Uncertainty principles compared for a Coulomb-plus-quadratic potential in three dimensions

(a) A particle in three dimensions has H = −∇² + V with V = r²/4 − 2/r (ħ²/2m = 1). E₀ is its lowest energy with angular momentum ℓ = 1. Find which inequalities for the kinetic energy T bound E₀, and how well.
(b) As in (a), with ℓ = 2.
(c) As in (a), with ℓ = 3.

Bounds are rounded outwards (lower ones down, upper ones up). Gaps and percentages come from the rounded numbers as printed.

(a) Writing ψ = rYf(r), with Y a spherical harmonic, makes f a radial function in 5 dimensions, with ∇²f = f″ + 4f′/r and weight r⁴.

The radial field r^q has divergence (q + 4)r^(q − 1), so Cauchy–Schwarz gives 4T⟨r^(2q)⟩ ≥ (q + 4)²⟨r^(q − 1)⟩². The power means ⟨r^k⟩^(1/k) grow with k.

Hardy, q = −1. T ≥ (9/4)⟨1/r²⟩, so H ≥ U = r²/4 − 2/r + 9/(4r²), and
  r²(U − 1/5) = r⁴/4 − r²/5 − 2r + 9/4 = (r − 7/5)²(r²/4 + 7r/10 + 81/100) + (23/50)(r − 6/5)² ≥ 0
gives E₀ ≥ 1/5 = 0.2.

Coulomb, q = 0. With s = 1/⟨1/r⟩, T ≥ 4/s², while ⟨r²⟩ ≥ s² and ⟨1/r⟩ = 1/s. So ⟨H⟩ ≥ F = s²/4 − 2/s + 4/s², and
  s²(F − 116/125) = s⁴/4 − 116s²/125 − 2s + 4 = (1/4)(s² − 3)² + (4/7)(s − 7/4)² + s²/1750 ≥ 0
gives E₀ ≥ 116/125 = 0.928.

Heisenberg, q = 1. With s = √⟨r²⟩, T ≥ 25/(4s²). But ⟨1/r⟩ ≥ 1/s points the wrong way for −2/r, so the minimum of s²/4 − 2/s + 25/(4s²), about 1.562, is not shown to be a bound. Numerically it lies above E₀.

Sharing T. A share α holds off the attraction, as αT − 2⟨1/r⟩ ≥ −1/(4α) by q = 0, and the rest uses q = 1, with s = √⟨r²⟩ and T ≥ 25/(4s²). The best share is near 0.39. For α = 2/5 the rest is at least F = s²/4 + 15/(4s²), and
  s²(F − 29/15) = s⁴/4 − 29s²/15 + 15/4 = (1/4)(s² − 58/15)² + 11/900 ≥ 0
gives E₀ ≥ −5/8 + 29/15 = 157/120 > 1.308.

Upper bound. The mean energy of any trial state is at least E₀. The state f = e^(−a²r²/2) has ⟨rⁿ⁺²⟩/⟨rⁿ⟩ = (n + 5)/(2a²) and ⟨r⟩ = 8/(3√π·a), and kinetic energy 5a²/2. So ⟨H⟩ = 5a²/2 + 5/(8a²) − 8a/(3√π), which has a minimum near a = 0.796, and a = 4/5 gives E₀ ≤ 8/5 + 125/128 − 32/(15√π) < 1.373.

So 1.308 ≤ E₀ ≤ 1.373, a gap of 4.1% of the kinetic energy (1.60). Numerically (uncertified) E₀ ≈ 1.3559. On the same scale the lower bounds 0.200, 0.928 and 1.308 miss it by 72%, 27% and 3.0%, and the upper by 1.1%.

(b) Writing ψ = r²Yf(r), with Y a spherical harmonic, makes f a radial function in 7 dimensions, with ∇²f = f″ + 6f′/r and weight r⁶.

The radial field r^q has divergence (q + 6)r^(q − 1), so Cauchy–Schwarz gives 4T⟨r^(2q)⟩ ≥ (q + 6)²⟨r^(q − 1)⟩².

Hardy, q = −1. T ≥ (25/4)⟨1/r²⟩, so H ≥ U = r²/4 − 2/r + 25/(4r²), and
  r²(U − 39/25) = r⁴/4 − 39r²/25 − 2r + 25/4 = r(r − 2)²(r/4 + 1) + (36/25)(r − 25/12)² ≥ 0
gives E₀ ≥ 39/25 = 1.56.

Coulomb, q = 0. With s = 1/⟨1/r⟩, T ≥ 9/s², while ⟨r²⟩ ≥ s² and ⟨1/r⟩ = 1/s. So ⟨H⟩ ≥ F = s²/4 − 2/s + 9/s², and
  s²(F − 43/20) = s⁴/4 − 43s²/20 − 2s + 9 = (1/4)(s² − 26/5)² + (9/20)(s − 20/9)² + 4/225 ≥ 0
gives E₀ ≥ 43/20 = 2.15.

Heisenberg, q = 1. With s = √⟨r²⟩, T ≥ 49/(4s²). But ⟨1/r⟩ ≥ 1/s points the wrong way for −2/r, so the minimum of s²/4 − 2/s + 49/(4s²), about 2.722, is not shown to be a bound. Numerically it lies above E₀.

Sharing T. A share α holds off the attraction, as αT − 2⟨1/r⟩ ≥ −1/(9α) by q = 0, and the rest uses q = 1, with s = √⟨r²⟩ and T ≥ 49/(4s²). The best share is near 0.24. For α = 1/4 the rest is at least F = s²/4 + 147/(16s²), and
  s²(F − 121/40) = s⁴/4 − 121s²/40 + 147/16 = (1/4)(s² − 121/20)² + 59/1600 ≥ 0
gives E₀ ≥ −4/9 + 121/40 = 929/360 > 2.580.

Upper bound. The state f = e^(−a²r²/2) has ⟨rⁿ⁺²⟩/⟨rⁿ⟩ = (n + 7)/(2a²) and ⟨r⟩ = 16/(5√π·a), and kinetic energy 7a²/2. So ⟨H⟩ = 7a²/2 + 7/(8a²) − 32a/(15√π), which has a minimum near a = 0.754, and a = 3/4 gives E₀ ≤ 63/32 + 14/9 − 8/(5√π) < 2.622.

So 2.580 ≤ E₀ ≤ 2.622, a gap of 2.1% of the kinetic energy (2.00). Numerically (uncertified) E₀ ≈ 2.6163. On the same scale the lower bounds 1.560, 2.150 and 2.580 miss it by 53%, 23% and 1.8%, and the upper by 0.29%.

(c) Writing ψ = r³Yf(r), with Y a spherical harmonic, makes f a radial function in 9 dimensions, with ∇²f = f″ + 8f′/r and weight r⁸.

The radial field r^q has divergence (q + 8)r^(q − 1), so Cauchy–Schwarz gives 4T⟨r^(2q)⟩ ≥ (q + 8)²⟨r^(q − 1)⟩².

Hardy, q = −1. T ≥ (49/4)⟨1/r²⟩, so H ≥ U = r²/4 − 2/r + 49/(4r²), and
  r²(U − 68/25) = r⁴/4 − 68r²/25 − 2r + 49/4 = (1/4)(r² − 31/5)² + (19/50)(r − 50/19)² + 4/475 ≥ 0
gives E₀ ≥ 68/25 = 2.72.

Coulomb, q = 0. With s = 1/⟨1/r⟩, T ≥ 16/s², while ⟨r²⟩ ≥ s² and ⟨1/r⟩ = 1/s. So ⟨H⟩ ≥ F = s²/4 − 2/s + 16/s², and
  s²(F − 131/40) = s⁴/4 − 131s²/40 − 2s + 16 = (1/4)(s² − 29/4)² + (7/20)(s − 20/7)² + 1/448 ≥ 0
gives E₀ ≥ 131/40 = 3.275.

Heisenberg, q = 1. With s = √⟨r²⟩, T ≥ 81/(4s²). But ⟨1/r⟩ ≥ 1/s points the wrong way for −2/r, so the minimum of s²/4 − 2/s + 81/(4s²), about 3.821, is not shown to be a bound. Numerically it lies above E₀.

Sharing T. A share α holds off the attraction, as αT − 2⟨1/r⟩ ≥ −1/(16α) by q = 0, and the rest uses q = 1, with s = √⟨r²⟩ and T ≥ 81/(4s²). The best share is near 0.16. For α = 1/6 the rest is at least F = s²/4 + 135/(8s²), and
  s²(F − 41/10) = s⁴/4 − 41s²/10 + 135/8 = (1/4)(s² − 41/5)² + 13/200 ≥ 0
gives E₀ ≥ −3/8 + 41/10 = 149/40 = 3.725.

Upper bound. The state f = e^(−a²r²/2) has ⟨rⁿ⁺²⟩/⟨rⁿ⟩ = (n + 9)/(2a²) and ⟨r⟩ = 128/(35√π·a), and kinetic energy 9a²/2. So ⟨H⟩ = 9a²/2 + 9/(8a²) − 64a/(35√π), which has a minimum near a = 0.738, and a = 11/15 gives E₀ ≤ 121/50 + 2025/968 − 704/(525√π) < 3.7554.

So 3.7250 ≤ E₀ ≤ 3.7554, a gap of 1.2% of the kinetic energy (2.45). Numerically (uncertified) E₀ ≈ 3.75297. On the same scale the lower bounds 2.7200, 3.2750 and 3.7250 miss it by 42%, 20% and 1.1%, and the upper by 0.099%.